The Ising ferromagnet in a field on a three-dimensional net with coordination 4, 5, 6 and 7, from its Lee–Yang zeros

The infinite net has sites A, B, C and D in each cell (r₁,r₂,r₃). The bonds are A–B, A–B(1,0,0), A–B(0,−1,0), A–B(1,−1,0), A–C(0,1,−1), A–D, B–C, B–C(0,1,0), B–D(−1,0,−1), C–D, C–D(−1,0,0) and their translates, where a bare letter means cell 0. Relative to all spins up, each bond of unlike spins has weight u = e^(−2βJ) = 2/3, and each down spin z = e^(−2βh) = 1/2. Bound p = lim (ln Z)/N per site.

Bounds, including that on the zeros' angle, are rounded outwards (lower ones down, upper ones up). Gaps come from the printed numbers.

By Lee and Yang all zeros lie at z = e^(iθ), so p is the mean of g(x) = ½ ln(1/4 + (1/2)x) over x = 2 − 2cos θ in [0, 4], and g's derivatives alternate in sign. The cluster expansion p = Σ bₖzᵏ gives cₖ = ⟨cos kθ⟩ = −k bₖ, and then ⟨x⟩ = 2 − 2c₁, ⟨x²⟩ = 6 − 8c₁ + 2c₂, and so on.

A cell has one site of coordination 4, one site of coordination 5, one site of coordination 6 and one site of coordination 7, eleven bonds, no triangles and eight four-rings. Expanding the density of down spins on Weitz's tree of self-avoiding walks gives, per cell of four sites:
4b₁ = u⁴ + u⁵ + u⁶ + u⁷, so c₁ = −260/2187
4b₂ = 2u⁷ + (1/2)u⁸ + (1/2)u¹⁰ + 2u¹¹ − (5/2)u¹² − 4u¹³ − (1/2)u¹⁴, so c₂ ≈ −0.06341
4b₃ = u⁹ + u¹⁰ + u¹¹ + (10/3)u¹² + 2u¹³ − (29/3)u¹⁵ − 13u¹⁶ − 7u¹⁷ − (2/3)u¹⁸ + 13u¹⁹ + 10u²⁰ + (1/3)u²¹, so c₃ ≈ −0.03780
4b₄ = 2u¹² + 3u¹³ + 6u¹⁴ + 2u¹⁵ + (117/4)u¹⁶ − 10u¹⁷ − 105u¹⁸ − 28u¹⁹ + (145/4)u²⁰ − 9u²¹ + 31u²² + 110u²³ + (271/4)u²⁴ − 48u²⁵ − 68u²⁶ − 20u²⁷ − (1/4)u²⁸, so c₄ ≈ −0.02967
4b₅ = u¹⁴ + 2u¹⁵ + 14u¹⁶ + 33u¹⁷ + 40u¹⁸ + 17u¹⁹ − (879/5)u²⁰ − 232u²¹ − 60u²² − 55u²³ + 174u²⁴ + (2216/5)u²⁵ + 438u²⁶ + 292u²⁷ − 181u²⁸ − 641u²⁹ − (3389/5)u³⁰ − 124u³¹ + 393u³² + 265u³³ + 35u³⁴ + (1/5)u³⁵, so c₅ ≈ −0.02510
The next cₖ are about −0.0218, −0.0191, −0.0170.

For k = 0, 1, …, the moments mₖ = ⟨xᵏ⟩ begin 1, 4894/2187, then about 6.82425, 22.8812, 80.3094, 289.571. The means of (4 − x)xᵏ begin 3854/2187, then about 2.12682, 4.41582, 11.2153, 31.6664. These means, and the rules and series below, use the unrounded cₖ.

A Gauss, Radau or Lobatto rule replaces the spectrum by a few weighted nodes with the same moments up to order K, fixing none, one or both ends of x's range as nodes. The others are the roots of a polynomial that is orthogonal under the weight which vanishes at those ends. The rule integrates a Hermite interpolant of g, whose remainder has one sign, so rules with a node at 0 give lower bounds and the others upper bounds.
K = 1: Lobatto gives 0.4406 g(0) + 0.5594 g(4) ≈ −0.3054 + 0.2268, so p ≥ −0.079.
   Gauss gives g(2.23777), so p ≤ 0.157.
K = 2: Radau gives 0.2662 g(0) + 0.73380 g(3.0496) ≈ −0.185 + 0.210, so p ≥ 0.025.
   Radau gives 0.6309 g(1.207) + 0.3691 g(4) ≈ −0.050 + 0.150, so p ≤ 0.100.
K = 3: Lobatto gives 0.18447 g(0) + 0.53248 g(2.076) + 0.28305 g(4) ≈ −0.128 + 0.067 + 0.115, so p ≥ 0.054.
   Gauss, from the roots of x² − 4.18910x + 2.54998, gives 0.44717 g(0.73913) + 0.5528 g(3.450) ≈ −0.1070 + 0.1881, so p ≤ 0.082.
K = 4: Radau, from the roots of x² − 5.087x + 5.289, gives 0.13787 g(0) + 0.41047 g(1.457) + 0.45166 g(3.630) ≈ −0.0956 − 0.0045 + 0.1638, so p ≥ 0.063.
   Radau, from the roots of x² − 3.183x + 1.336, gives 0.3400 g(0.4975) + 0.4347 g(2.686) + 0.22526 g(4) ≈ −0.1183 + 0.1012 + 0.0913, so p ≤ 0.075.

Gaps are relative to the last row's midpoint, p ≈ 0.0696.
K | p ≥ | p ≤ | gap/p
5 | 0.0672 | 0.0716 | 6.3%
6 | 0.0686 | 0.0705 | 2.7%
7 | 0.06921 | 0.07002 | 1.2%
8 | 0.06946 | 0.06982 | 0.52%
These rules and 8 exact moments took 5 s. Up to K = 1 the lower rules don't beat the trivial p ≥ 0. The cluster expansion begins with about 0.059442 + 0.0079265 + 0.0015749 + 0.00046358 ≈ 0.06941. Over a range of z, until the bounds grow wide, K = 8 gives:
z | p ≥ | p ≤
1/10 | 0.012218 | 0.012219
1/4 | 0.031934 | 0.031935
1/2 | 0.06946 | 0.06982
3/4 | 0.110 | 0.122

The magnetization is M = ⟨(3/4)/(1/4 + (1/2)x)⟩. That function's derivatives have the opposite signs, so the K = 8 rules swap sides and give 0.8307 ≤ M ≤ 0.8369. The lowest node of the upper rule for p, x = 0.172, proves that zeros come within 0.418 radians of z = 1.